Freezing one spin at a time: a lower bound for a C₁₂H₁₂ dianion with one pentagon in the Hubbard model

The neutral parent is C₁₂H₁₂, with the SMILES C=CC=CC=CC=C1C=CC=C1. Its 12 carbons, numbered in that order, have one π orbital each, and the 12 bonds are 1–2–…–12 and 8–12. The Hamiltonian is H = −t Σ hᵢⱼ + U Σ nᵢ↑nᵢ↓, where hᵢⱼ = Σσ (c†ᵢσ cⱼσ + h.c.) hops along a bond. Here t = 1 and U = 4, so energies are in units of t.

We bound E₀, the lowest energy of this finite lattice model with 14 π electrons, from below using only 12×12 matrices.

Bounds are rounded outwards (lower ones down, upper ones up), unless marked “about”. Gaps and percentages come from the printed numbers.

The Hückel levels are −2.174, −1.831, −1.450, −1, −0.618, −0.512, 0.095, 0.746, 1.333, 1.618, 1.772 and 2.020, so 14 free electrons close a shell below a gap of 0.651. Minimizing the one-body part and the interaction separately gives about −6.98. From above, the best determinant found, which breaks spin symmetry with |n↑ − n↓| up to 0.85, gives 0.612 and a Lanczos vector of spin 0 over 627,264 determinants gives E₀ ≤ −1.353, a correlation energy of 1.965.

Every multiplet has a state with seven electrons of each spin. Write H = H↑ + H↓, where H↑ has the up spins' one-body terms and half of the interaction. The down electrons don't move in H↑ (a Falicov–Kimball model), so its minimum is found by freezing them on seven atoms, raising those by 2, and filling the lowest seven levels. H↓ has the same minimum. There are 792 patterns, in 484 symmetry classes, and all were bounded in interval arithmetic in 0.04 s. These are the lowest eight and the highest two. A bond is cut if just one of its ends holds a frozen electron.

frozen on | equivalent patterns | bonds cut | moving electrons there | energy ≥
{2, 4, 5, 6, 8, 10, 11} | 1 | 9 | 2.72 | −1.0485
{2, 3, 4, 6, 8, 10, 11} | 1 | 9 | 2.72 | −1.0404
{2, 3, 4, 5, 6, 8, 10} | 2 | 7 | 2.69 | −1.0254
{2, 4, 5, 6, 8, 9, 10} | 2 | 7 | 2.69 | −1.0148
{2, 4, 6, 7, 8, 10, 11} | 1 | 9 | 2.74 | −1.0137
{2, 3, 4, 6, 8, 9, 10} | 2 | 7 | 2.69 | −1.0077
{2, 4, 5, 6, 8, 9, 11} | 2 | 9 | 2.74 | −1.0003
{2, 3, 4, 6, 8, 9, 11} | 2 | 9 | 2.74 | −0.9959
{1, 2, 3, 4, 5, 6, 7} | 1 | 1 | 3.27 | −0.0173
{1, 2, 8, 9, 10, 11, 12} | 1 | 2 | 3.17 | 0.0044

With {2, 4, 5, 6, 8, 10, 11} frozen, the filled levels are −1.310, −0.933, −0.532, −0.303, −0.203, 0.885 and 1.347, and the next is 2.233. Before rounding, the filled levels add up to the table's first energy, so E₀ ≥ 2×(−1.0485) = −2.0970. That closes 87% of the distance from −6.98 to the upper bound and leaves 38% of the correlation energy.

Nothing yet makes the frozen and the moving electrons share one density, as the two spins do at Sᶻ = 0 in any multiplet. Adding Σ wᵢ(nᵢ↑ − nᵢ↓) to H↑ and subtracting it from H↓ leaves H unchanged, and keeps the halves mirror images. A moving electron now pays wᵢ and a frozen one −wᵢ. The table gives mean densities per spin and atom for the pattern above, each rounded on its own, and tuned values of w, with w₁ = 0.

equivalent atoms | frozen | moving | trial state | w
1 | 0 | 0.89 | 0.56 | 0
2 | 1 | 0.21 | 0.55 | −0.12
3 | 0 | 0.84 | 0.61 | −0.07
4 | 1 | 0.31 | 0.57 | −0.09
5 | 1 | 0.55 | 0.60 | −0.07
6 | 1 | 0.31 | 0.56 | −0.1
7 | 0 | 0.85 | 0.57 | −0.07
8 | 1 | 0.32 | 0.60 | −0.13
9, 12 | 0 | 0.85 | 0.60 | −0.07
10, 11 | 1 | 0.51 | 0.59 | −0.09

lowest patterns now | bonds cut | filled levels' sum ≥ | Σw over the pattern | energy ≥
{3, 5, 7, 8, 9, 10, 11} | 7 | −1.4561 | −0.59 | −0.8661
{1, 2, 3, 5, 8, 10, 11} | 8 | −1.4358 | −0.57 | −0.8658
{3, 5, 7, 8, 9, 10, 12} | 7 | −1.4350 | −0.57 | −0.8650
{2, 5, 7, 8, 9, 10, 12} | 7 | −1.4838 | −0.62 | −0.8638
{2, 5, 7, 8, 9, 10, 11} | 7 | −1.5037 | −0.64 | −0.8637
{1, 2, 3, 4, 5, 8, 10} | 6 | −1.4332 | −0.57 | −0.8632

So E₀ ≥ 2×(−0.8661) = −1.7322, and the gap shrinks by 49%, to 19% of the correlation energy. For other U and electron numbers N the same steps give:

U | N | a lowest pattern at w = 0 | bonds cut | E₀ ≥ | with tuned w | E₀ ≤ (determinant)
−4 | 14 | {1, 3, 5, 7, 9, 10, 12} | 11 | −35.723 | −35.405 | −33.266
0.5 | 14 | {2, 4, 6, 7, 8, 10, 11} | 9 | −13.079 | −13.004 | −12.925
2 | 14 | {2, 4, 5, 6, 8, 10, 11} | 9 | −7.939 | −7.686 | −6.784
8 | 14 | {2, 4, 5, 6, 8, 9, 10} | 7 | 7.734 | 8.014 | 11.045
16 | 14 | {4, 5, 6, 7, 8, 9, 12} | 3 | 24.691 | 25.005 | 27.837
4 | 12 | {1, 3, 5, 7, 9, 11} | 11 | −7.835 | −7.731 | −5.270
4 | 16 | {2, 3, 5, 6, 8, 9, 10, 11} | 7 | 4.980 | 5.387 | 7.572